Raising a lower bound with T1 and T2 operators, a few at a time: 7 electrons in 6 orbitals of the radical anion of acrylic acid with its C2–H8 bond stretched to 1.30 Å

C₃H₄O₂⁻, the radical anion of acrylic acid (SMILES C=CC(=O)O, with its heavy atoms numbered from the left), with its C2–H8 bond stretched from 1.09 to 1.30 Å. Bond lengths in Å: C1–C2, C2–C3 1.39; C3–O4 1.26. We keep 7 electrons in 6 localized ROHF/6-31G orbitals of the doublet, and freeze the other 32. Filled in the mean field: 1 = σ(C2–H8), 2 = π(C3–O4), 3 = π(C1–C2–C3). Half filled: 4 = p(C1) − p(C3). Empty: 5 = π*(C2–C3), 6 = σ*(C2–H8).

Let a_p and b_p remove an up and a down electron from orbital p, and E_pq = a_p†a_q + b_p†b_q. Then H = Σ h_pq E_pq + ½ Σ (pq|rs) (E_pq E_rs − δ_qr E_ps) is defined by these rounded integrals, with h_pq = h_qp and (pq|rs) = (qp|rs) = (rs|pq). Any others are set to zero. That can drop small repulsion integrals, apart from their mean field, which we add to h. With that and the rounding, this H is only a model of the active space. Energies are in millihartree.
h11 = −2376, h22 = −1986, h33 = −2085, h44 = −1613, h55 = −1712, h66 = −1783, h16 = −246, h23 = −98, h24 = −25, h25 = 45, h34 = 192, h35 = −170, h45 = −8
(11|11) = 606, (11|22) = 213, (11|33) = 360, (11|44) = 268, (11|55) = 322, (11|66) = 589, (22|22) = 619, (22|33) = 232, (22|44) = 243, (22|55) = 374, (22|66) = 213, (33|33) = 420, (33|44) = 349, (33|55) = 372, (33|66) = 378, (44|44) = 373, (44|55) = 314, (44|66) = 277, (55|55) = 454, (55|66) = 339, (66|66) = 617
(13|13) = 18, (15|15) = 14, (16|16) = 160, (23|23) = 12, (24|24) = 42, (25|25) = 72, (34|34) = 87, (35|35) = 74, (36|36) = 14, (45|45) = 76, (56|56) = 13
(11|25) = −25, (11|34) = −52, (11|35) = 85, (11|45) = −41, (22|16) = 19, (22|23) = 22, (22|24) = 95, (22|25) = 89, (22|34) = −58, (22|35) = −39, (22|45) = 103, (33|16) = 87, (33|24) = −31, (33|25) = −39, (33|34) = −20, (33|35) = 57, (33|45) = −44, (44|16) = 49, (44|24) = −29, (44|25) = −12, (44|34) = 48, (44|45) = −44, (55|16) = 76, (55|23) = 24, (55|25) = −43, (55|34) = −71, (55|45) = 46, (66|16) = 12, (66|24) = −12, (66|25) = −29, (66|34) = −54, (66|35) = 94, (66|45) = −46
(13|15) = 15, (13|36) = 14, (13|56) = 13, (15|36) = 12, (15|56) = 12, (16|25) = −13, (16|34) = −19, (16|35) = 36, (16|45) = −18, (23|25) = −14, (23|34) = −20, (23|35) = −17, (23|45) = 26, (24|25) = 48, (24|34) = −13, (24|45) = 20, (25|34) = 19, (34|35) = −19, (34|45) = −45, (35|45) = −44, (36|56) = 13

E₀ is the lowest energy of this finite-basis H for 7 electrons with total spin 1/2. ⟨H⟩ is linear in the moments γ_pq = ⟨E_pq⟩ and Γ(pq|rs) = ⟨E_pq E_rs⟩ − δ_qr γ_ps, the spin-free one- and two-electron reduced density matrices (RDMs). As H is real, we can take the state to be real, with γ_pq = γ_qp and Γ(pq|rs) = Γ(rs|pq) = Γ(qp|sr). Minimizing ⟨H⟩ over all values of the moments that meet a chosen set of necessary conditions is a semidefinite program, and gives a lower bound (the variational 2-RDM method, or bootstrap).

Our operators are the excitations E_pq, the triplet excitations M_pq = √6 b_p†a_q, the singlet pairs S_pq = b_q a_p + b_p a_q, the triplet pairs T_pq = √6 a_q a_p, the hole pairs S† and T†, and c_p = √2 a_p and c†. The square roots only clear fractions. Averaging a state over all directions of its spin leaves γ and Γ unchanged, so we always do so, for trial states too. Then γ and Γ determine the averages of our operators' products, through ⟨a_p†a_q⟩ = γ_pq/2, ⟨a_p†b_r†b_s a_q⟩ = [2Γ(pq|rs) + Γ(ps|rq)]/6 and ⟨a_p†a_r†a_s a_q⟩ = [Γ(pq|rs) − Γ(ps|rq)]/6, and the same with a and b exchanged.

The N-representability conditions that we impose are:
- Sum rules, two for the number of electrons and one for the total spin: Σ γ_pp = 7, Σ_r Γ(pq|rr) = 6γ_pq and Σ Γ(pq|qp) = −12.
- The square O†O has ⟨O†O⟩ ≥ 0 for every real combination O of the operators in a chosen basis, so that their moment matrix ⟨A†B⟩ is positive semidefinite. It has a block for each type of operator, and the constant 1 counts as type E. Complete blocks give the P (S, T), Q (S†, T†) and G (E, M) conditions.

For a cubic operator O, the three-body terms cancel in the anticommutator {O†, O} = O†O + OO†, which we take as its square. So ⟨{O†, O}⟩ ≥ 0 is one more condition on the same moments (Erdahl). Cubic operators in the basis get blocks of their own, with entries ⟨{A†, B}⟩. The blocks Ec and Ma hold the products E_pq c_r (spin 1/2) and M_pq a_r (spin 3/2), and if complete they give the T2 condition. Sc and Ta hold S_pq c_r (spin 1/2) and T_pq a_r (spin 3/2), and give T1. Not all are independent, as S_pq c_r + S_qr c_p + S_rp c_q = 0. As in the T2′ condition, block Ec can also take linear operators L′ and L″, through ⟨(O + L′)†(O + L′) + (O + L″)(O + L″)†⟩ ≥ 0. We still write this as ⟨{O†, O}⟩, counting L′ and L″ among O's terms and marking them, as in c1′ and c1″.

This H is small enough to diagonalize, so we do that first. To make a trial state, we take the main kets of the exact lowest state, and optimize and round their amplitudes. This trial state, which we don't normalize, gives an upper bound. In its kets, pq creates the singlet pair a_p†b_q† + a_q†b_p†, pp creates a_p†b_p†, and a lone p creates a_p†.
ψ = 500|11 22 33 4⟩ − 59|22 33 66 4⟩ − 43|11 22 55 4⟩ + 36|11 22 33 5⟩ + 30|11 22 34 5⟩ − 29|11 33 55 4⟩ − 24|11 22 55 3⟩ + 21|11 33 44 5⟩ + 20|11 33 45 2⟩ − 19|11 22 45 3⟩ − 18|11 22 44 5⟩ + 13|11 33 44 2⟩ + 9|11 25 44 3⟩ + 9|13 22 56 4⟩ + 8|16 22 33 5⟩ − 8|16 22 44 3⟩ + 6|22 55 66 4⟩ − 5|16 22 35 4⟩ − 5|22 33 66 5⟩ − 4|11 22 66 4⟩ − 4|11 23 55 4⟩ + 4|16 25 33 4⟩ − 4|22 33 55 4⟩ − 4|22 34 66 5⟩ + 3|22 44 66 5⟩ + 3|22 55 66 3⟩ + 3|33 55 66 4⟩ + 2|11 25 33 4⟩ + 2|13 22 45 6⟩ + 2|16 33 55 4⟩ − 2|22 33 46 1⟩ + 2|22 45 66 3⟩ − 2|33 44 66 5⟩ − 2|33 45 66 2⟩ + |16 44 55 3⟩ − |25 44 66 3⟩
Its energy is U ≈ −8158.560, and its correlation energy, counted from its first ket, is 48. The orbitals hold 1.97, 1.99, 1.96, 1.00, 0.05 and 0.03 electrons. By the gap we mean U minus the lower bound, and by a gain or loss a rise or fall of the lower bound. We also use E₀ to judge our progress and decide when to stop.

We start with every linear and quadratic operator in the basis. The bound is then −8166.09.

At each step we look for single operators or small groups that would rule out the current minimizer, and shortlist them, mainly by cheap estimates that use ψ. We try each candidate by solving again, and keep the one that raises the bound most per operator. Those that we show or work through are picked afterwards: the winner, and a sample that favours large gains and violations. Choices are made before rounding, and ties or very near ties are broken arbitrarily. Gains, losses and computed bounds follow from the rounded gaps, so a very small gain or loss shows as zero. Moments, matrix entries, weights and other diagnostics are each rounded from unrounded values, so they can disagree in the last digits, or show as zero when small. Numbers are computed in floating point unless they are called proved. Proved bounds are rounded outwards, and the windows between them come from the printed numbers, as do percentages. By the minimizer we mean the optimal moments, taken near their analytic centre if they aren't unique.

The dual solution is a certificate: it writes ⟨H⟩ as the bound plus nonnegative terms, such as weighted squares. A term's slack is its value in ψ, so the slacks add up to the gap and show where the bound, or ψ, falls short. In a tight certificate, an operator's square can therefore have a large weight only if the operator nearly annihilates ψ. A certificate's split into squares isn't unique, so squares that we quote in different places can come from different splits.

Step 1. The gap is 7.53. We try 20 candidates, and show 4.
Terms with most slack, taking at most one from each block: the square of M35 + 0.78 M55 − 0.63 M16 + 0.58 M22 + … with weight 19 has 0.9; the square of E45 − 0.82 E35 − 0.74 E16 − 1.82 + … with weight 50 has 0.9; the square of S45 + 0.92 S55 + 0.31 S44 − 0.27 S34 + … with weight 46 has 0.7.
The off-diagonal moments that lower the minimizer's energy most, relative to ψ, are Γ(16|16) = −0.246 (−0.232 in ψ; coefficient 160 in ⟨H⟩, counting every term with this moment), Γ(33|45) = 0.175 (0.152 in ψ; coefficient −88 in ⟨H⟩), Γ(16|35) = −0.095 (−0.069 in ψ; coefficient 72 in ⟨H⟩) and Γ(25|25) = −0.137 (−0.111 in ψ; coefficient 72 in ⟨H⟩).
Gains from some candidates: E41c6 and E46c1 → 0.57; E46c1 → 0.28; S14c6 → 0.23; S14c6 and S46c1 → 0.51.
A larger group can help where its members can't. So when progress is slow, we may also add many of a block's operators at once, and repeatedly drop those that the certificate needs least. Of the groups along the way that are small enough for one step (never over 14) and keep over 15% of the gain that the pruning starts with, we take the one that gains most per operator. Blocks that are hardly violated or lack fewer than four operators are left out. A dash means that the operators added gain too little to be worth pruning, or that pruning left no such group. In blocks Ec, Ma and Sc the pruning starts from only 64 of the missing operators.
block | lowest eigenvalue if complete | missing operators | gain from all | group left by pruning | its gain | per operator
Ec | −0.064 | 228 | 7.17 | E41c6, E46c1 | 0.57 | 0.29
Ma | −0.071 | 90 | 3.92 | M33a4, M34a5, M51a6, M53a4, M53a5, M54a5 | 1.12 | 0.19
Sc | −0.063 | 90 | 5.29 | S14c6, S36c1, S46c1 | 0.86 | 0.29
Ta | −0.015 | 20 | 0.30 | – | – | –
We keep S14c6, S36c1 and S46c1.

Step 2. The gap is 6.67. We try 52 candidates, and show 5.
Gains from some candidates: E16c6, E33c1, E44c1 and E66c1 → 0.02; M34a5, M53a4, M53a5 and M54a5 → 0.23; S44c3, S45c3, S55c3 and S55c4 → 0.44; S44c3, S45c3 and S55c4 → 0.21; S66c4 → 0.03.
We again add many operators at once and prune them. In blocks Ec, Ma and Sc the pruning starts from only 64 of the missing operators.
block | lowest eigenvalue if complete | missing operators | gain from all | group left by pruning | its gain | per operator
Ec | −0.063 | 228 | 6.31 | E22c2, E22c5, E34c5, E43c4, E44c3, E45c4, E53c3, E54c4, E54c5, c2′, c3′, c4′, c5″ | 0.90 | 0.069
Ma | −0.055 | 90 | 3.06 | M11a6, M23a5, M31a5, M32a5, M33a4, M34a5, M41a4, M42a4, M51a6, M52a3, M52a4, M53a4, M53a5, M54a5 | 0.77 | 0.055
Sc | −0.061 | 87 | 4.43 | S22c3, S33c4, S44c3, S44c5, S55c3, S56c1 | 0.67 | 0.11
Ta | −0.0052 | 20 | 0.02 | – | – | –
We keep S22c3, S33c4, S44c3, S44c5, S55c3 and S56c1.
Along the way we also measured S22c3, S33c4, S44c3, S44c5 and S55c3 together, which would have gained 0.60. That is more per operator than our choice, but we passed them over for gaining too little in all.

If a square averages to −v at the minimizer, forcing it up to zero should raise the bound by about kv²/2, where k is its stiffness. A new operator often gains more than that, since it allows other squares too. One extra solve gives the stiffness of every square: 1/k = gᵀ(∇²Φ)⁻¹g, where g is the gradient of that average with respect to the independent moments, and Φ = −μ Σ log det is the interior-point solver's barrier, summed over the blocks and scalar inequalities, at the central path's point with μ = gap/200.

Step 3. The gap is 6.00. We try 31 candidates, and show 9.
(a) The minimizer has Γ(33|45) = 0.169 (0.152 in ψ; coefficient −88 in ⟨H⟩) and γ44 = 1.001 (0.997 in ψ). For A = S45c3, B = S44c3, C = S55c4 and D = S33c4,
⟨{A†, A}⟩ = 4 − 2γ33 − 2γ44 − 2γ55 + Γ(33|44) + Γ(33|55) + 2Γ(44|55) + 2Γ(45|54) = 0.051
⟨{A†, B}⟩ = −4γ45 + 2Γ(33|45) + 4Γ(44|45) = 0.022, ⟨{B†, B}⟩ = 8 − 4γ33 − 8γ44 + 4Γ(33|44) + 4Γ(44|44) = 0.052
⟨{A†, C}⟩ = 2γ35 + 2Γ(34|45) − 2Γ(35|55) = 0.298, ⟨{B†, C}⟩ = −4Γ(35|45) = −0.22, ⟨{C†, C}⟩ = 8 − 4γ44 − 8γ55 + 4Γ(44|55) + 4Γ(55|55) = 3.94
⟨{A†, D}⟩ = 2γ35 − 2Γ(33|35) − 2Γ(34|45) − 2Γ(35|44) = −0.29, ⟨{B†, D}⟩ = 4γ34 − 4Γ(33|34) − 4Γ(34|44) = 0.02, ⟨{C†, D}⟩ = 4Γ(35|35) = −0.75, ⟨{D†, D}⟩ = 8 − 8γ33 − 4γ44 + 4Γ(33|33) + 4Γ(33|44) = 3.92
So O = A − 0.7B − 0.1C + 0.06D has ⟨{O†, O}⟩ = −0.019, against 0.013 in ψ.
Adding S45c3 and S55c4 would give the enlarged matrix the lowest eigenvalue −0.022, whose eigenvector's square has stiffness 1300, which suggests a gain of 0.31. They gain 0.39, and separately they gain 0.06 and 0.00.
(b) The minimizer has Γ(55|55) = 0.045 (0.026 in ψ). For A = M54a5 and B = M44a5,
⟨{A†, A}⟩ = 3γ55 − Γ(44|55) − 2Γ(45|54) − 3Γ(55|55) = 0.012
⟨{A†, B}⟩ = 3γ45 − 3Γ(44|45) − 3Γ(45|55) = 0.241, ⟨{B†, B}⟩ = 3γ44 − 3Γ(44|44) − Γ(44|55) − 2Γ(45|54) = 2.93
So O = A − 0.1B has ⟨{O†, O}⟩ = −0.0069, against 0.043 in ψ.
Adding M44a5 and M54a5 would give eigenvalue −0.0081 and stiffness 490, so we expect 0.02. They gain 0.02, though neither helps alone.
Gains from other candidates: E51c6 → 0.01; S22c4 → 0.07; S33c5 → 0.02; S34c5, S45c3 and S55c4 → 0.41; S45c2 → 0.02; S45c3 → 0.06; S66c3 → 0.06.
We keep S45c3 and S55c4. The new certificate has S55c4 in the square of S45c3 + 0.48 S55c3 + 0.42 S46c1 + 0.27 S44c5 − 0.1 S55c4 + …, with weight 23, and its cross terms with S55c4 supply −4.9 of the coefficient −16 of γ45 in ⟨H⟩.

Step 4. The gap is 5.61. We try 31 candidates, and show 9.
Terms with most slack: the square of E31 + 0.93 E56 − 0.86 E13 − 0.62 E65 + … with weight 19 has 0.9; the square of M35 + 0.71 M22 + 0.56 M55 − 0.56 M11 + … with weight 24 has 0.6; the square of S45c3 + 0.97 S55c3 + 0.56 S44c5 + 0.41 S56c1 + … with weight 16 has 0.5.
Off the diagonal, the energy is lowered most by Γ(22|25) = −0.045 (−0.031 in ψ; coefficient 178 in ⟨H⟩), Γ(25|25) = −0.141 (−0.111 in ψ; coefficient 72 in ⟨H⟩) and Γ(33|45) = 0.169 (0.152 in ψ; coefficient −88 in ⟨H⟩).
The minimizer has γ66 = 0.037 (0.031 in ψ) and Γ(33|66) = 0.052 (0.058 in ψ). For A = S36c1 and B = S66c5,
⟨{A†, A}⟩ = 4 − 2γ11 − 2γ33 − 2γ66 + Γ(11|33) + Γ(11|66) + 2Γ(33|66) + 2Γ(36|63) = 0
⟨{A†, B}⟩ = 2Γ(15|36) = −0.094, ⟨{B†, B}⟩ = 8 − 4γ55 − 8γ66 + 4Γ(55|66) + 4Γ(66|66) = 7.67
So O = A + 0.01B has ⟨{O†, O}⟩ = −0.0011, against 0.0018 in ψ.
Adding S66c5 would give eigenvalue −0.0015 and stiffness 12000, so we expect 0.01. It gains 0.04.
Other candidates:
add | lowest eigenvector of the enlarged matrix | eigenvalue −v | eigenvector's square in ψ | k | kv²/2 | gain
E26c1 | E26c1 | −0.0037 | 0.0035 | 2000 | 0.01 | 0.02
S15c6 | 0.8 S15c6 − 0.4 S14c6 − 0.4 S56c1 + 0.2 S46c1 + … | −0.0068 | 0.0021 | 800 | 0.02 | 0.03
S16c3 | S36c1 + 0.3 S16c3 − 0.05 S55c3 − 0.04 S45c3 + … | −0.0011 | 0.0013 | 14000 | 0.01 | 0.02
S24c3 | 0.9 S45c3 + 0.4 S55c3 + 0.1 S44c5 + 0.08 S24c3 + … | −0.011 | 0.010 | 4300 | 0.26 | 0.38
S33c5 | 0.7 S45c3 + 0.5 S55c3 − 0.4 S33c5 + 0.4 S44c5 + … | −0.0037 | 0.015 | 3800 | 0.03 | 0.08
S34c5 | 0.6 S45c3 + 0.5 S55c3 − 0.5 S34c5 + 0.3 S44c5 + … | −0.0015 | 0.014 | 3600 | <0.01 | 0.02
S66c3 | 0.9 S56c1 + 0.3 S66c3 − 0.2 S55c3 + 0.2 S36c1 + … | −0.010 | 0.0070 | 2000 | 0.10 | 0.08
S66c4 | 0.9 S36c1 − 0.3 S14c6 + 0.3 S46c1 + 0.019 S66c4 + … | −0.0015 | 0.0030 | 11000 | 0.01 | 0.03
We keep S24c3, which takes three electrons from π(C3–O4), π(C1–C2–C3) and p(C1) − p(C3).

Step 5. The gap is 5.23. We try 50 candidates, and show 8.
The minimizer has Γ(13|56) = −0.026 (−0.018 in ψ; coefficient 26 in ⟨H⟩) and Γ(11|66) = 0.008 (0.004 in ψ). For A = M11a6 and B = M31a5,
⟨{A†, A}⟩ = 3γ11 − 3Γ(11|11) − Γ(11|66) − 2Γ(16|61) = 0.0036
⟨{A†, B}⟩ = −2Γ(13|56) − Γ(16|53) = 0.0307, ⟨{B†, B}⟩ = 3γ33 − 2Γ(11|33) + Γ(11|55) − Γ(13|31) − Γ(15|51) − 2Γ(33|55) − Γ(35|53) = 0.155
So O = A − 0.2B has ⟨{O†, O}⟩ = −0.0025, against 0.0018 in ψ.
Adding M11a6 and M31a5 would give eigenvalue −0.0024 and stiffness 5100, so we expect 0.01. They gain 0.02, though neither helps alone.
Other candidates:
add | eigenvector | −v | in ψ | k | kv²/2 | gain
E26c1 | E26c1 | −0.0038 | 0.0035 | 1900 | 0.01 | 0.01
S15c6 | 0.8 S15c6 − 0.4 S56c1 − 0.3 S14c6 + 0.1 S46c1 + … | −0.0073 | 0.0023 | 810 | 0.02 | 0.03
S22c4 | 0.8 S44c5 + 0.5 S55c3 + 0.3 S45c3 − 0.05 S22c4 + … | −0.0052 | 0.0064 | 2300 | 0.03 | 0.12
S23c5, S24c5, S34c5 | 0.5 S23c5 − 0.5 S45c3 + 0.4 S34c5 − 0.4 S24c5 + … | −0.013 | 0.011 | 1200 | 0.10 | 0.21
S25c4 | 0.7 S55c3 + 0.4 S44c3 − 0.4 S25c4 + 0.3 S44c5 + … | −0.0039 | 0.011 | 4500 | 0.03 | 0.09
S34c5 | 0.7 S45c3 + 0.5 S55c3 − 0.4 S34c5 + 0.2 S44c5 + … | −0.0016 | 0.011 | 5200 | 0.01 | 0.03
S66c3 | 0.9 S56c1 − 0.3 S55c3 + 0.3 S66c3 − 0.2 S44c3 + … | −0.010 | 0.0072 | 2000 | 0.10 | 0.10
We keep S22c4, which takes three electrons from π(C3–O4) and p(C1) − p(C3).

Step 6. The gap is 5.11. We try 49 candidates, and show 7.
Slack in each block or other part of the certificate, leaving out any that rounds to zero: E 2.4, M 1.0, S 0.1, S† 0.7, T† 0.2, Sc 0.7.
The minimizer has Γ(11|55) = 0.095 (0.103 in ψ) and γ66 = 0.037 (0.031 in ψ). For A = S56c1 and B = S16c5,
⟨{A†, A}⟩ = 4 − 2γ11 − 2γ55 − 2γ66 + Γ(11|55) + Γ(11|66) + 2Γ(55|66) + 2Γ(56|65) = 0.0050
⟨{A†, B}⟩ = −2 + γ11 + γ55 + γ66 − Γ(11|66) + Γ(15|51) − Γ(16|61) − Γ(55|66) − Γ(56|65) = −0.0106, ⟨{B†, B}⟩ = 4 − 2γ11 − 2γ55 − 2γ66 + Γ(11|55) + 2Γ(11|66) + 2Γ(16|61) + Γ(55|66) = 0.013
So O = A + 0.7B has ⟨{O†, O}⟩ = −0.0035, against 0.0013 in ψ.
Adding S16c5 would give eigenvalue −0.0030 and stiffness 3500, so we expect 0.02. It gains 0.03.
Other candidates:
add | eigenvector | −v | in ψ | k | kv²/2 | gain
E26c1 | E26c1 | −0.0048 | 0.0035 | 2000 | 0.02 | 0.02
S25c3 | 0.7 S45c3 + 0.5 S55c3 + 0.4 S25c3 + 0.2 S44c5 + … | −0.0020 | 0.010 | 3200 | 0.01 | 0.02
S33c2, S34c2, S44c2, S45c2, S55c2 | 0.6 S55c2 + 0.5 S45c2 + 0.5 S44c2 − 0.3 S44c5 + … | −0.025 | 0.0022 | 1500 | 0.47 | 0.56
S34c2, S45c2, S55c2 | 0.8 S45c2 − 0.4 S44c5 + 0.4 S55c2 − 0.2 S34c2 + … | −0.012 | 0.0087 | 2800 | 0.20 | 0.31
S44c1, S55c1, S66c1 | 0.9 S66c1 − 0.3 S44c1 − 0.1 S55c1 | −0.0080 | 0.0042 | 1000 | 0.03 | 0.05
S66c3 | 0.8 S56c1 − 0.3 S55c3 + 0.3 S66c3 − 0.2 S44c3 + … | −0.010 | 0.0073 | 2100 | 0.11 | 0.11
We keep S33c2, S34c2, S44c2, S45c2 and S55c2. To see why S55c2 and S33c2 go together, note that S55c2|11 22 55 4⟩ = S33c2|11 22 33 4⟩. These kets have amplitudes −43 and 500 in ψ, so they cancel in S55c2 + 0.086 S33c2. Its square averages to 0.022 in ψ, against 0.078 for S55c2 alone.

Step 7. The gap is 4.55. We try 30 candidates, and show 7.
The minimizer has Γ(55|55) = 0.040 (0.026 in ψ). For A = M54a5, B = M53a5 and C = M53a4,
⟨{A†, A}⟩ = 3γ55 − Γ(44|55) − 2Γ(45|54) − 3Γ(55|55) = 0.001
⟨{A†, B}⟩ = −Γ(34|55) − 2Γ(35|54) = −0.014, ⟨{B†, B}⟩ = 3γ55 − Γ(33|55) − 2Γ(35|53) − 3Γ(55|55) = 0.05
⟨{A†, C}⟩ = Γ(34|45) − Γ(35|44) + 3Γ(35|55) = 0.21, ⟨{B†, C}⟩ = Γ(33|45) − Γ(34|53) − 3Γ(45|55) = 0.24, ⟨{C†, C}⟩ = 3γ55 + Γ(33|44) − 2Γ(33|55) − Γ(34|43) − Γ(35|53) − 2Γ(44|55) − Γ(45|54) = 2.92
So O = A + 0.5B − 0.1C has ⟨{O†, O}⟩ = −0.037, against 0.039 in ψ.
Adding M53a4, M53a5 and M54a5 would give eigenvalue −0.030 and stiffness 440, so we expect 0.20. They gain 0.20, though none of them helps alone.
Other candidates:
add | eigenvector | −v | in ψ | k | kv²/2 | gain
E26c1 | E26c1 | −0.0040 | 0.0035 | 2300 | 0.02 | 0.02
S13c6 | 0.9 S36c1 − 0.4 S13c6 − 0.2 S14c6 + 0.08 S46c1 + … | −0.0018 | 0.0026 | 3400 | 0.01 | 0.02
S15c6 | 0.9 S15c6 − 0.4 S56c1 − 0.2 S14c6 + 0.09 S46c1 + … | −0.0094 | 0.0023 | 1000 | 0.04 | 0.05
S26c1 | 0.7 S26c1 − 0.5 S46c1 − 0.4 S36c1 + 0.3 S14c6 + … | −0.010 | 0.0032 | 720 | 0.04 | 0.05
S34c5, S35c2 | 0.6 S35c2 − 0.6 S34c5 + 0.3 S55c3 + 0.2 S45c3 + … | −0.014 | 0.0060 | 3200 | 0.31 | 0.42
S35c2 | 0.8 S35c2 + 0.4 S55c3 + 0.2 S44c5 + 0.2 S45c3 + … | −0.0085 | 0.0086 | 4300 | 0.16 | 0.22
We keep S35c2, which takes three electrons from π(C3–O4), π(C1–C2–C3) and π*(C2–C3). Since S35c2 takes an electron from the nearly empty π*(C2–C3), and its adjoint puts an electron into the nearly full π(C3–O4), both nearly annihilate ψ, and its square averages to only 0.025 there. The new certificate has S35c2 in the square of S35c2 + 0.55 S55c3 + 0.39 S44c5 − 0.37 S55c2 + …, with weight 25.

Step 8. The gap is 4.33. We try 31 candidates, and show 9.
The minimizer has Γ(55|66) = 0.017 (0.004 in ψ). For A = E51c6,
⟨{A†, A}⟩ = 2γ55 + Γ(11|66) + 2Γ(15|51) − Γ(55|66) = −0.0026
So O = A has ⟨{O†, O}⟩ = −0.0026, against 0.0019 in ψ.
Adding E51c6 would give eigenvalue −0.0026 and stiffness 1700, so we expect 0.01. It gains 0.01.
Other candidates:
add | eigenvector | −v | in ψ | k | kv²/2 | gain
E31c6, E36c1 | 0.9 E36c1 − 0.5 E31c6 | −0.0059 | 0.0038 | 1300 | 0.02 | 0.03
E36c1 | E36c1 | −0.0026 | 0.0019 | 3100 | 0.01 | 0.01
M53a4, M53a5, M54a5 | 0.9 M54a5 + 0.4 M53a5 − 0.1 M53a4 | −0.018 | 0.031 | 550 | 0.09 | 0.11
S15c6 | 0.9 S15c6 − 0.4 S56c1 − 0.1 S14c6 − 0.07 S45c3 + … | −0.011 | 0.0024 | 1200 | 0.07 | 0.08
S16c2 | 0.5 S14c6 − 0.5 S36c1 − 0.5 S46c1 − 0.3 S16c2 + … | −0.0016 | 0.0038 | 3700 | <0.01 | 0.01
S34c5 | 0.7 S34c5 − 0.4 S45c3 + 0.3 S45c2 − 0.3 S35c2 + … | −0.0076 | 0.0058 | 2800 | 0.08 | 0.20
S35c4 | 0.6 S45c3 + 0.5 S35c4 + 0.4 S35c2 − 0.3 S45c2 + … | −0.0040 | 0.0032 | 14000 | 0.11 | 0.20
S66c3 | 0.9 S56c1 + 0.2 S66c3 − 0.2 S55c3 + 0.2 S36c1 + … | −0.010 | 0.0047 | 2200 | 0.11 | 0.11
We keep S34c5, which takes three electrons from π(C1–C2–C3), p(C1) − p(C3) and π*(C2–C3). Since S34c5 takes an electron from the nearly empty π*(C2–C3), and its adjoint puts an electron into the nearly full π(C1–C2–C3), both nearly annihilate ψ, and its square averages to only 0.064 there. The new certificate has S34c5 in the square of S45c2 − 0.8 S35c2 + 0.7 S34c5 + 0.42 S55c2 + …, with weight 28.

Step 9. The gap is 4.13. We try 48 candidates, and show 9.
(a) The minimizer has Γ(11|55) = 0.090 (0.103 in ψ) and γ66 = 0.036 (0.031 in ψ). For A = S15c6,
⟨{A†, A}⟩ = 4 − 2γ11 − 2γ55 − 2γ66 + 2Γ(11|55) + Γ(11|66) + 2Γ(15|51) + Γ(55|66) = −0.010
So O = A has ⟨{O†, O}⟩ = −0.010, against 0.0015 in ψ.
Adding S15c6 would give eigenvalue −0.013 and stiffness 1300, so we expect 0.11. It gains 0.11.
(b) The minimizer has Γ(11|55) = 0.090 (0.103 in ψ) and γ66 = 0.036 (0.031 in ψ). For A = S56c1 and B = S16c5,
⟨{A†, A}⟩ = 4 − 2γ11 − 2γ55 − 2γ66 + Γ(11|55) + Γ(11|66) + 2Γ(55|66) + 2Γ(56|65) = 0.004
⟨{A†, B}⟩ = −2 + γ11 + γ55 + γ66 − Γ(11|66) + Γ(15|51) − Γ(16|61) − Γ(55|66) − Γ(56|65) = −0.0113, ⟨{B†, B}⟩ = 4 − 2γ11 − 2γ55 − 2γ66 + Γ(11|55) + 2Γ(11|66) + 2Γ(16|61) + Γ(55|66) = 0.009
So O = A + 0.8B has ⟨{O†, O}⟩ = −0.0083, against 0.0012 in ψ.
Adding S16c5 would give eigenvalue −0.0053 and stiffness 6700, so we expect 0.09. It gains 0.11.
Gains from other candidates: E36c1 → 0.04; M11a6, M31a5 and M33a6 → 0.05; M34a5, M53a4 and M54a5 → 0.01; M53a4, M53a5 and M54a5 → 0.03; S22c5 → 0.01; S25c3 → 0.01; S66c3 → 0.10.
We keep S15c6, which takes three electrons from σ(C2–H8), π*(C2–C3) and σ*(C2–H8). The new certificate has S15c6 in the square of S45c2 + 0.8 S15c6 + 0.46 S34c5 − 0.27 S56c1 + …, with weight 23, and its cross terms with S15c6 supply 10 of the coefficient 14 of Γ(15|51) in ⟨H⟩.

Step 10. The gap is 4.02. We try 28 candidates, and show 9.
Terms with most slack: the square of E31 − 0.97 E13 + 0.91 E56 − 0.72 E65 + … with weight 18 has 0.9; the square of S45c2 − 0.87 S35c2 + 0.78 S34c5 + 0.49 S55c2 + … with weight 28 has 0.37; the square of M35 − 0.19 M11 − 0.13 M66 + 0.12 M55 + … with weight 51 has 0.22.
(a) For A = E36c1,
⟨{A†, A}⟩ = 2γ33 − Γ(11|33) + Γ(11|66) + 2Γ(36|63) = −0.0030
So O = A has ⟨{O†, O}⟩ = −0.0030, against 0.0019 in ψ.
Adding E36c1 would give eigenvalue −0.0030 and stiffness 3100, so we expect 0.01. It gains 0.02.
(b) The minimizer has Γ(56|65) = −0.007 (0.000 in ψ; coefficient 13 in ⟨H⟩) and γ66 = 0.036 (0.031 in ψ). For A = S56c1 and B = S66c3,
⟨{A†, A}⟩ = 4 − 2γ11 − 2γ55 − 2γ66 + Γ(11|55) + Γ(11|66) + 2Γ(55|66) + 2Γ(56|65) = 0.0049
⟨{A†, B}⟩ = 2Γ(13|56) = −0.048, ⟨{B†, B}⟩ = 8 − 4γ33 − 8γ66 + 4Γ(33|66) + 4Γ(66|66) = 0.21
So O = A + 0.2B has ⟨{O†, O}⟩ = −0.0059, against 0.0031 in ψ.
Adding S66c3 would give eigenvalue −0.010 and stiffness 4500, so we expect 0.23. It gains 0.27.
(c) The minimizer has γ66 = 0.036 (0.031 in ψ) and Γ(33|66) = 0.054 (0.058 in ψ). For A = S36c1 and B = S66c5,
⟨{A†, A}⟩ = 4 − 2γ11 − 2γ33 − 2γ66 + Γ(11|33) + Γ(11|66) + 2Γ(33|66) + 2Γ(36|63) = 0.0001
⟨{A†, B}⟩ = 2Γ(15|36) = −0.082, ⟨{B†, B}⟩ = 8 − 4γ55 − 8γ66 + 4Γ(55|66) + 4Γ(66|66) = 7.68
So O = A + 0.01B has ⟨{O†, O}⟩ = −0.00077, against 0.0018 in ψ.
Adding S66c5 would give eigenvalue −0.0014 and stiffness 14000, so we expect 0.01. It gains 0.03.
Gains from other candidates: M11a6, M31a5 and M51a5 → 0.07; S11c3 → 0.24; S11c5 → 0.02; S22c5 → 0.02; S26c1 → 0.09; S66c2 → 0.06.
We keep S66c3, which takes three electrons from π(C1–C2–C3) and σ*(C2–H8).

Step 11. The gap is 3.75. We try 30 candidates, and show 9.
Off the diagonal, the energy is lowered most by γ34 = 0.006 (0.011 in ψ; coefficient 384 in ⟨H⟩), Γ(25|25) = −0.132 (−0.111 in ψ; coefficient 72 in ⟨H⟩), Γ(22|24) = −0.033 (−0.026 in ψ; coefficient 190 in ⟨H⟩) and Γ(16|35) = −0.087 (−0.069 in ψ; coefficient 72 in ⟨H⟩).
add | eigenvector | −v | in ψ | k | kv²/2 | gain
E26c1 | E26c1 | −0.0010 | 0.0035 | 3100 | <0.01 | 0.00
E36c1 | E36c1 | −0.0032 | 0.0019 | 2900 | 0.01 | 0.02
S11c4 | 0.8 S15c6 − 0.3 S45c3 − 0.2 S46c1 + 0.03 S11c4 + … | −0.0025 | 0.0042 | 8300 | 0.03 | 0.05
S12c6, S13c6, S26c1 | 0.6 S26c1 − 0.5 S36c1 − 0.4 S12c6 + 0.4 S13c6 + … | −0.018 | 0.0027 | 890 | 0.14 | 0.32
S13c6 | 0.7 S13c6 − 0.6 S36c1 − 0.2 S56c1 + 0.1 S55c3 + … | −0.0078 | 0.0050 | 1900 | 0.06 | 0.14
S13c6, S26c1, S66c5 | 0.7 S13c6 − 0.5 S36c1 + 0.4 S26c1 − 0.2 S46c1 + … | −0.019 | 0.0046 | 1600 | 0.29 | 0.48
S13c6, S66c5 | 0.8 S13c6 − 0.5 S36c1 − 0.1 S46c1 + 0.06 S15c6 + … | −0.015 | 0.0049 | 2300 | 0.26 | 0.36
S26c1 | 0.7 S26c1 − 0.5 S36c1 − 0.4 S46c1 + 0.3 S14c6 + … | −0.011 | 0.0025 | 1100 | 0.07 | 0.12
T15a6 | T15a6 | −0.0011 | 0.00014 | 2400 | <0.01 | 0.00
We keep S13c6 and S66c5.

Step 12. The gap is 3.39. We try 27 candidates, and show 6.
Gains from some candidates: E21c6 and E26c1 → 0.15; E26c1 → 0.03; S11c2 → 0.03; S26c1 → 0.12; S33c5 → 0.13; S66c1 → 0.07.
We again add many operators at once and prune them. In blocks Ec, Ma and Sc the pruning starts from only 64 of the missing operators.
block | lowest eigenvalue if complete | missing operators | gain from all | group left by pruning | its gain | per operator
Ec | −0.040 | 228 | 3.06 | E11c1, E16c6, E21c2, E24c1, E31c3, E35c6, E36c5, E66c1, c1″ | 0.27 | 0.030
Ma | −0.033 | 90 | 1.35 | M11a6, M15a6, M31a5, M33a4, M34a5, M41a4, M51a5, M52a5, M53a4, M53a5, M54a5, M64a6 | 0.56 | 0.047
Sc | −0.021 | 66 | 1.15 | S22c5, S33c5, S66c1 | 0.33 | 0.11
Ta | −0.0022 | 20 | 0.01 | – | – | –
We keep S33c5, which takes three electrons from π(C1–C2–C3) and π*(C2–C3).

Step 13. The gap is 3.26. We try 25 candidates, and show 10.
add | eigenvector | −v | in ψ | k | kv²/2 | gain
E21c6, E26c1 | 0.8 E26c1 − 0.6 E21c6 | −0.0094 | 0.0020 | 2300 | 0.10 | 0.13
M11a6, M31a5 | M11a6 − 0.2 M31a5 | −0.0011 | 0.0017 | 7200 | <0.01 | 0.01
S11c2 | 0.6 S55c2 + 0.5 S45c2 − 0.4 S44c5 + 0.016 S11c2 + … | −0.0015 | 0.0025 | 19000 | 0.02 | 0.04
S12c6 | 0.7 S12c6 + 0.4 S36c1 − 0.4 S13c6 + 0.4 S46c1 + … | −0.0075 | 0.0042 | 1600 | 0.05 | 0.09
S22c5 | 0.6 S34c5 − 0.5 S33c5 + 0.3 S22c5 − 0.3 S45c2 + … | −0.0041 | 0.0093 | 6700 | 0.06 | 0.13
S24c5 | 0.6 S24c5 + 0.5 S35c2 + 0.4 S33c5 − 0.2 S55c2 + … | −0.0035 | 0.0093 | 6300 | 0.04 | 0.10
S26c1 | 0.7 S26c1 − 0.4 S46c1 − 0.4 S36c1 + 0.3 S13c6 + … | −0.011 | 0.0035 | 880 | 0.05 | 0.11
S66c1 | S66c1 | −0.0055 | 0.0010 | 5800 | 0.09 | 0.09
S66c2 | 0.5 S45c2 + 0.5 S15c6 + 0.3 S55c2 − 0.1 S66c2 + … | −0.0010 | 0.0033 | 26000 | 0.01 | 0.03
T15a6 | T15a6 | −0.00079 | 0.00014 | 2300 | <0.01 | 0.01
We keep S22c5, which takes three electrons from π(C3–O4) and π*(C2–C3). The new certificate has S22c5 in the square of S34c5 − 0.67 S33c5 + 0.62 S45c3 − 0.41 S45c2 + 0.35 S22c5 + …, with weight 17, and its cross terms with S22c5 supply −10 of the coefficient −50 of γ24 in ⟨H⟩.

Step 14. The gap is 3.13. We try 24 candidates, and show 10.
add | eigenvector | −v | in ψ | k | kv²/2 | gain
E21c6, E26c1 | 0.8 E26c1 − 0.6 E21c6 | −0.010 | 0.0020 | 2500 | 0.13 | 0.13
M11a6, M31a5, M51a5 | M11a6 − 0.2 M31a5 − 0.2 M51a5 | −0.0038 | 0.0037 | 6400 | 0.05 | 0.05
S12c6 | 0.7 S12c6 + 0.4 S36c1 − 0.4 S13c6 + 0.3 S46c1 + … | −0.0069 | 0.0042 | 1700 | 0.04 | 0.09
S23c5 | 0.5 S34c5 − 0.4 S35c2 − 0.4 S44c2 + 0.3 S23c5 + … | −0.00056 | 0.0062 | 14000 | <0.01 | 0.01
S24c5 | 0.6 S24c5 + 0.6 S33c5 − 0.3 S34c5 + 0.3 S35c2 + … | −0.0047 | 0.011 | 4900 | 0.05 | 0.11
S25c3 | 0.5 S35c2 − 0.4 S34c5 + 0.3 S44c2 + 0.2 S25c3 + … | −0.00044 | 0.0044 | 25000 | <0.01 | 0.01
S26c1 | 0.7 S26c1 − 0.4 S36c1 − 0.4 S46c1 + 0.3 S13c6 + … | −0.010 | 0.0036 | 970 | 0.05 | 0.10
S55c1, S66c1 | S66c1 − 0.1 S55c1 | −0.0087 | 0.0010 | 2900 | 0.11 | 0.11
S66c1 | S66c1 | −0.0056 | 0.0010 | 5600 | 0.09 | 0.07
S66c4 | 0.6 S36c1 − 0.4 S13c6 + 0.3 S46c1 + 0.017 S66c4 + … | −0.00093 | 0.0049 | 16000 | 0.01 | 0.02
We keep S24c5, which takes three electrons from π(C3–O4), p(C1) − p(C3) and π*(C2–C3). The new certificate has S24c5 in the square of S35c2 − 0.92 S34c5 + 0.78 S33c5 + 0.68 S24c5 + …, with weight 14, and its cross terms with S24c5 supply −19 of the coefficient −116 of Γ(22|34) in ⟨H⟩.

Step 15. The gap is 3.02. We try 20 candidates, and show 9.
Slack by part: E 0.83, M 0.54, S 0.05, S† 0.38, T† 0.10, Sc 1.12.
(a) The minimizer has Γ(23|66) = 0.006 (0.001 in ψ; coefficient 0 in ⟨H⟩) and γ66 = 0.036 (0.031 in ψ). For A = S26c1 and B = S36c1,
⟨{A†, A}⟩ = 4 − 2γ11 − 2γ22 − 2γ66 + Γ(11|22) + Γ(11|66) + 2Γ(22|66) + 2Γ(26|62) = −0.001
⟨{A†, B}⟩ = −2γ23 + Γ(11|23) + 2Γ(23|66) + 2Γ(26|63) = 0.0077, ⟨{B†, B}⟩ = 4 − 2γ11 − 2γ33 − 2γ66 + Γ(11|33) + Γ(11|66) + 2Γ(33|66) + 2Γ(36|63) = 0.003
So O = A − 0.8B has ⟨{O†, O}⟩ = −0.011, against 0.0033 in ψ.
Adding S26c1 would give eigenvalue −0.011 and stiffness 1000, so we expect 0.06. It gains 0.11.
(b) The minimizer has γ66 = 0.036 (0.031 in ψ). For A = S66c1,
⟨{A†, A}⟩ = 8 − 4γ11 − 8γ66 + 4Γ(11|66) + 4Γ(66|66) = −0.0054
So O = A has ⟨{O†, O}⟩ = −0.0054, against 0.0010 in ψ.
Adding S66c1 would give eigenvalue −0.0054 and stiffness 5500, so we expect 0.08. It gains 0.07.
(c) The minimizer has Γ(13|56) = −0.025 (−0.018 in ψ; coefficient 26 in ⟨H⟩) and Γ(11|66) = 0.008 (0.004 in ψ). For A = M11a6, B = M31a5 and C = M51a5,
⟨{A†, A}⟩ = 3γ11 − 3Γ(11|11) − Γ(11|66) − 2Γ(16|61) = 0.0038
⟨{A†, B}⟩ = −2Γ(13|56) − Γ(16|53) = 0.030, ⟨{B†, B}⟩ = 3γ33 − 2Γ(11|33) + Γ(11|55) − Γ(13|31) − Γ(15|51) − 2Γ(33|55) − Γ(35|53) = 0.15
⟨{A†, C}⟩ = −2Γ(15|56) − Γ(16|55) = 0.009, ⟨{B†, C}⟩ = 3γ35 − 2Γ(11|35) − Γ(13|51) − 3Γ(35|55) = −0.017, ⟨{C†, C}⟩ = 3γ55 − Γ(11|55) − 2Γ(15|51) − 3Γ(55|55) = 0.07
So O = A − 0.2B − 0.2C has ⟨{O†, O}⟩ = −0.0044, against 0.0042 in ψ.
Adding M11a6, M31a5 and M51a5 would give eigenvalue −0.0039 and stiffness 6600, so we expect 0.05. They gain 0.06, though none of them helps alone.
Gains from other candidates: E21c6 and E26c1 → 0.12; E21c6, E26c1 and E36c1 → 0.13; S12c6 → 0.08; S16c2 → 0.01; S66c4 → 0.02; T15a6 → 0.00.
We keep S26c1, which takes three electrons from σ(C2–H8), π(C3–O4) and σ*(C2–H8). The new certificate has S26c1 in the square of S35c2 − 0.88 S34c5 − 0.74 S13c6 − 0.53 S26c1 + …, with weight 12.

Step 16. The gap is 2.905. We try 23 candidates, and show 6.
Terms with most slack: the square of S36c1 − 0.95 S13c6 − 0.78 S45c3 − 0.74 S15c6 + … with weight 10 has 0.41; the square of E16 + 0.63 E35 − 0.28 E34 − 0.27 E25 + … with weight 185 has 0.38; the square of M35 − 0.43 M22 + 0.3 M11 + 0.23 M66 + … with weight 47 has 0.21.
Gains from some candidates: E21c6 → 0.001; S11c3 → 0.070; S11c5 → 0.062; S55c1 and S66c1 → 0.084; S66c1 → 0.049; T15a6 → 0.002.
We again add many operators at once and prune them. In blocks Ec and Ma the pruning starts from only 64 of the missing operators.
block | lowest eigenvalue if complete | missing operators | gain from all | group left by pruning | its gain | per operator
Ec | −0.041 | 228 | 2.579 | E16c6, E21c2, E24c1, E31c3, E35c6, E36c5, c1′, c1″ | 0.159 | 0.020
Ma | −0.015 | 90 | 0.927 | M11a6, M31a5, M41a4, M51a5 | 0.153 | 0.038
Sc | −0.015 | 62 | 0.664 | S11c3, S11c5, S66c1 | 0.211 | 0.070
Ta | −0.0012 | 20 | 0.003 | – | – | –
We keep S11c3, S11c5 and S66c1.

At steps 3 and 5 we also tried adding many operators at once and pruning them, but got no better small group. With 31 operators added, the bound is −8161.254 and the gap is 2.694. We stop here to keep the program small.

To judge what completing one block would gain, we can add up kv²/2 over the negative eigenvectors that it would have at the last minimizer:
block | lowest eigenvalue | Σ kv²/2 | gain
Ec | −0.047 | 5.1 | 2.368
Ma | −0.012 | 0.85 | 0.745
Sc | −0.021 | 0.23 | 0.453
Ta | −0.0016 | 0.004 | 0.005
Completing every cubic block would leave a gap of 0.320.

To see which of the first 15 choices still matter, we take each out of the final basis in turn:
operators | gain when added | loss if removed now
S14c6, S36c1, S46c1 | 0.86 | 1.57
S22c3, S33c4, S44c3, S44c5, S55c3, S56c1 | 0.67 | 1.99
S45c3, S55c4 | 0.39 | 0.95
S24c3 | 0.38 | 0.111
S22c4 | 0.12 | 0.089
S33c2, S34c2, S44c2, S45c2, S55c2 | 0.56 | 1.10
S35c2 | 0.22 | 0.31
S34c5 | 0.20 | 0.32
S15c6 | 0.11 | 0.57
S66c3 | 0.27 | 0.224
S13c6, S66c5 | 0.36 | 0.58
S33c5 | 0.13 | 0.293
S22c5 | 0.13 | 0.116
S24c5 | 0.11 | 0.105
S26c1 | 0.11 | 0.094

Call an orbital full if it holds over 1.5 electrons in ψ, empty if under 0.5, and otherwise half-full. This is what the bound loses when a whole class of operators is taken out of the basis, leaving aside the constant and any linear operators:
block | takes electrons from | puts them into | operators | loss
Sc | full, full, full | – | 3 | 0.87
Sc | empty, full, full | – | 7 | 1.63
Sc | empty, full, half-full | – | 6 | 3.10
Sc | empty, empty, full | – | 6 | 1.91
Sc | full, full, half-full | – | 4 | 1.71
Sc | full, half-full, half-full | – | 2 | 0.86
Sc | empty, half-full, half-full | – | 1 | 0.132
Sc | empty, empty, half-full | – | 1 | 0.58
Sc | empty, empty, empty | – | 1 | 0.129

The sum-of-squares certificate for the conditions that we chose, rounded to rational numbers and verified in exact arithmetic, proves E₀ ≥ −8161.255. These are some of its main squares:
weight | operator | slack
380 | E16 − 0.14 E11 + 0.13 E61 + 0.27 + … | 0.28
30 | S45c2 − 0.75 S56c1 + 0.68 S15c6 + 0.53 S55c2 + … | 0.23
22 | S55c3 − 0.73 S36c1 + 0.49 S35c2 + 0.47 S13c6 + … | 0.22
20 | S45c3 + 0.61 S13c6 + 0.59 S46c1 − 0.48 S44c3 + … | 0.25
17 | S34c5 + 0.85 S14c6 − 0.65 S35c2 + 0.63 S13c6 + … | 0.31
3.3 | S15c6 − 0.78 S55c2 + 0.61 S44c5 − 0.6 S26c1 + … | 0.03
Note that E16|22 33 66 4⟩ = E61|11 22 33 4⟩. These kets have amplitudes −59 and 500 in ψ, so they cancel in E16 + 0.12 E61. Its square averages to 0.0051 in ψ, against 0.032 for E16 alone.

With the trial state, we have proved −8161.255 ≤ E₀ ≤ −8158.560, a window of 2.695, or 5.6% of ψ's correlation energy. Our earlier diagonalization gave E₀ ≈ −8158.719, so the lower bound is off by 2.536 and the upper by 0.159.